Intermediate Hamiltonians for a Coulomb potential with core polarization

In the continuum in three dimensions, H = −½∇² + V(r) in atomic units, with V(r) = −1/r − 3/(r² + 1)². Bound the lowest level E with ℓ = 0 and with ℓ = 1, by splitting off a solvable Coulomb Hamiltonian H₀ and projecting the rest on N functions. Errors, in brackets, are relative to the binding energy.

Bounds are rounded outwards (lower ones down, upper ones up), and the Sturmians' κ and Z in the safe direction. Errors come from the printed numbers.

Write H = H₀ + W with W > 0. By Cauchy–Schwarz, W ≥ Σ|i⟩(B⁻¹)ᵢⱼ⟨j| for any N functions, where Bᵢⱼ = ⟨i|1/W|j⟩. Bazley takes H₀'s lowest eigenstates, so the levels are bounded below by those of an N×N matrix, but capped at the first level of H₀ that is left out. Ritz's upper bound uses ⟨i|W|j⟩ in place of B⁻¹. Integrals and eigenvalues are enclosed in interval arithmetic, and errors are measured from the middle of a validated node count's interval. The tables give that matrix's lowest eigenvalue, the cap, and the resulting bounds.

For ℓ = 0, −1.5306432 < E < −1.5306431, and the next level is between −0.1982 and −0.1981. The base potential −2.1/r leaves W = 1.1/r − 3/(1 + r²)². H₀'s levels begin −2.205, −0.55125 and −0.245, and its first two reduced radial functions are r e^(−21r/10) and (1 − 21r/20)r e^(−21r/20). In the first, ⟨1/W⟩ ≈ 2.80712, whose inverse 0.356237 replaces ⟨W⟩ ≈ 0.783865. For N = 2, with normalized functions, B ≈ [[2.80712, 0.0247222], [0.0247222, 3.00723]] and B⁻¹ ≈ [[0.356263, −0.00292881], [−0.00292881, 0.332556]].
N | matrix's lowest | cap | lower | Ritz | lower, next level
1 | −1.849 | −0.55125 | −1.85 (21%) | −1.42 (7.2%) | −0.552 (179%)
2 | −1.849 | −0.245 | −1.85 (21%) | −1.436 (6.2%) | −0.245 (24%)
3 | −1.849 | −441/3200 | −1.85 (21%) | −1.439 (6.0%) | −0.221 (12%)
4 | −1.849 | −0.0882 | −1.85 (21%) | −1.440 (5.9%) | −0.220 (11%)
6 | −1.849 | −0.045 | −1.85 (21%) | −1.441 (5.9%) | −0.220 (11%)

The deeper base −12/r, tuned for N = 6, has the levels −72, −18 and −8. In its lowest state, ⟨1/W⟩ ≈ 0.0118570, whose inverse 84.3384 replaces ⟨W⟩ ≈ 129.116. For N = 2, with normalized functions, B ≈ [[0.01185699, −0.004638434], [−0.004638434, 0.04949780]] and B⁻¹ ≈ [[87.5479, 8.20410], [8.20410, 20.9717]].
N | matrix's lowest | cap | lower | Ritz | lower, next level
1 | 12.34 | −18 | −18.0 (1080%) | 57.2 (3840%) | −18.0 (8980%)
2 | −1.077 | −8 | −8.00 (423%) | −0.18 (88%) | −8.00 (3940%)
3 | −1.649 | −4.5 | −4.50 (194%) | −1.442 (5.8%) | −4.50 (2170%)
4 | −1.655 | −2.88 | −2.88 (88%) | −1.462 (4.5%) | −2.88 (1350%)
6 | −1.655 | −72/49 | −1.66 (8.5%) | −1.463 (4.4%) | −1.47 (642%)
The cap sets the lower bound on E at N = 1, 2, 3 and 4.

Bound Coulomb states are not complete, but the Sturmians Sₙ, which are r e^(−κr) times Laguerre polynomials orthonormal in the weight 1/r, are. With a base −Z/r, they make H₀ + ½κ² diagonal, with entries κ(n + 1) − Z for n = 0, 1, …. Projecting W on Sₙ/r then proves E ≥ −½κ² if that diagonal plus B⁻¹ is positive, and no omitted entry is negative. Any Z ≥ 2 keeps W positive, and Z is taken about as large as the omitted entries allow. The Ritz column uses its own κ, at which −½κ² is its result. For N = 1, κ = 1.766 and Z = 3.5 give the entries −1.734 and 0.032, and B⁻¹ ≈ 1.73488 lifts the first to 0.00088. For N = 2, κ = 1.7525 and Z = 5.2 give the entries −3.4475, −1.695 and 0.0575. Then B ≈ [[0.290064062, −0.000614648594], [−0.000614648594, 0.268481864]], and the sum [[0.00003102, 0.007893], [0.007893, 2.030]] has determinant 6.7×10⁻⁷.
N | κ | Z | lower | Sturmian Ritz | time
1 | 1.766 | 3.5 | −1.560 (1.9%) | −1.510 (1.3%) | 70 ms
2 | 1.7525 | 5.2 | −1.5357 (0.33%) | −1.510 (1.3%) | 0.2 s
3 | 1.75004 | 7 | −1.53133 (0.045%) | −1.5226 (0.53%) | 0.3 s
4 | 1.749721 | 8.7 | −1.53077 (0.0083%) | −1.5289 (0.11%) | 0.5 s
6 | 1.749669 | 12 | −1.530671 (0.0018%) | −1.530579 (0.0042%) | 0.9 s
From below, one Sturmian beats the best result with six bound states.

For ℓ = 1, −0.194069 < E < −0.194068, and the next level is between −0.070882 and −0.070881. With the base −2.1/r, H₀'s levels begin −0.55125, −0.245 and −441/3200, and its first two reduced radial functions are r²e^(−21r/20) and (1 − 7r/20)r²e^(−7r/10). In the first, ⟨1/W⟩ ≈ 2.82390, whose inverse 0.354120 replaces ⟨W⟩ ≈ 0.371726. For N = 2, with normalized functions, B ≈ [[2.82390, −0.517381], [−0.517381, 5.60966]] and B⁻¹ ≈ [[0.360207, 0.0332220], [0.0332220, 0.181328]].
N | matrix's lowest | cap | lower | Ritz | lower, next level
1 | −0.19713 | −0.245 | −0.245 (26%) | −0.179 (7.8%) | −0.245 (246%)
2 | −0.19919 | −441/3200 | −0.1992 (2.6%) | −0.19321 (0.44%) | −0.1379 (95%)
3 | −0.19912 | −0.0882 | −0.1992 (2.6%) | −0.19347 (0.31%) | −0.0882 (24%)
4 | −0.19909 | −49/800 | −0.1991 (2.6%) | −0.19354 (0.27%) | −0.07182 (1.3%)
6 | −0.19906 | −441/12800 | −0.1991 (2.6%) | −0.19359 (0.25%) | −0.07182 (1.3%)
The cap sets the lower bound on E at N = 1.

The deeper base −2.3/r, tuned for N = 6, has the levels −0.66125, −529/1800 and −529/3200. In its lowest state, ⟨1/W⟩ ≈ 2.115944, whose inverse 0.472602 replaces ⟨W⟩ ≈ 0.495743. For N = 2, with normalized functions, B ≈ [[2.115944, −0.4423372], [−0.4423372, 4.315355]] and B⁻¹ ≈ [[0.482951, 0.0495040], [0.0495040, 0.236805]].
N | matrix's lowest | cap | lower | Ritz | lower, next level
1 | −0.18865 | −529/1800 | −0.294 (51%) | −0.165 (15%) | −0.294 (315%)
2 | −0.19595 | −529/3200 | −0.1960 (1.0%) | −0.19321 (0.44%) | −0.1654 (133%)
3 | −0.19592 | −0.1058 | −0.1960 (1.0%) | −0.19350 (0.29%) | −0.1058 (49%)
4 | −0.19589 | −529/7200 | −0.1959 (0.94%) | −0.19361 (0.24%) | −0.0735 (3.7%)
6 | −0.19586 | −529/12800 | −0.1959 (0.94%) | −0.19368 (0.20%) | −0.07128 (0.56%)
The cap sets the lower bound on E at N = 1.

With Sturmians, the entries are κ(n + 2) − Z. For N = 1, κ = 0.7 and Z = 2.1 give the entries −0.7 and 0, and B⁻¹ ≈ 0.740039 lifts the first to 0.040. For N = 2, κ = 0.6329 and Z = 2.53 give the entries −1.2642, −0.6313 and 0.0016. Then B ≈ [[0.7723214, 0.1198734], [0.1198734, 0.8128790]], and the sum [[0.0609282, −0.195414], [−0.195414, 0.627713]] has determinant 0.000059.
N | κ | Z | lower | Sturmian Ritz | time
1 | 0.7 | 2.1 | −0.245 (26%) | −0.167 (14%) | 90 ms
2 | 0.6329 | 2.53 | −0.2003 (3.2%) | −0.180 (7.2%) | 0.3 s
3 | 0.6256 | 3.1 | −0.1957 (0.84%) | −0.1886 (2.8%) | 0.4 s
4 | 0.62392 | 3.7 | −0.19464 (0.29%) | −0.1920 (1.1%) | 0.6 s
6 | 0.62329 | 4.9 | −0.19425 (0.094%) | −0.19381 (0.13%) | 1 s
From below, three Sturmians beat the best result with six bound states.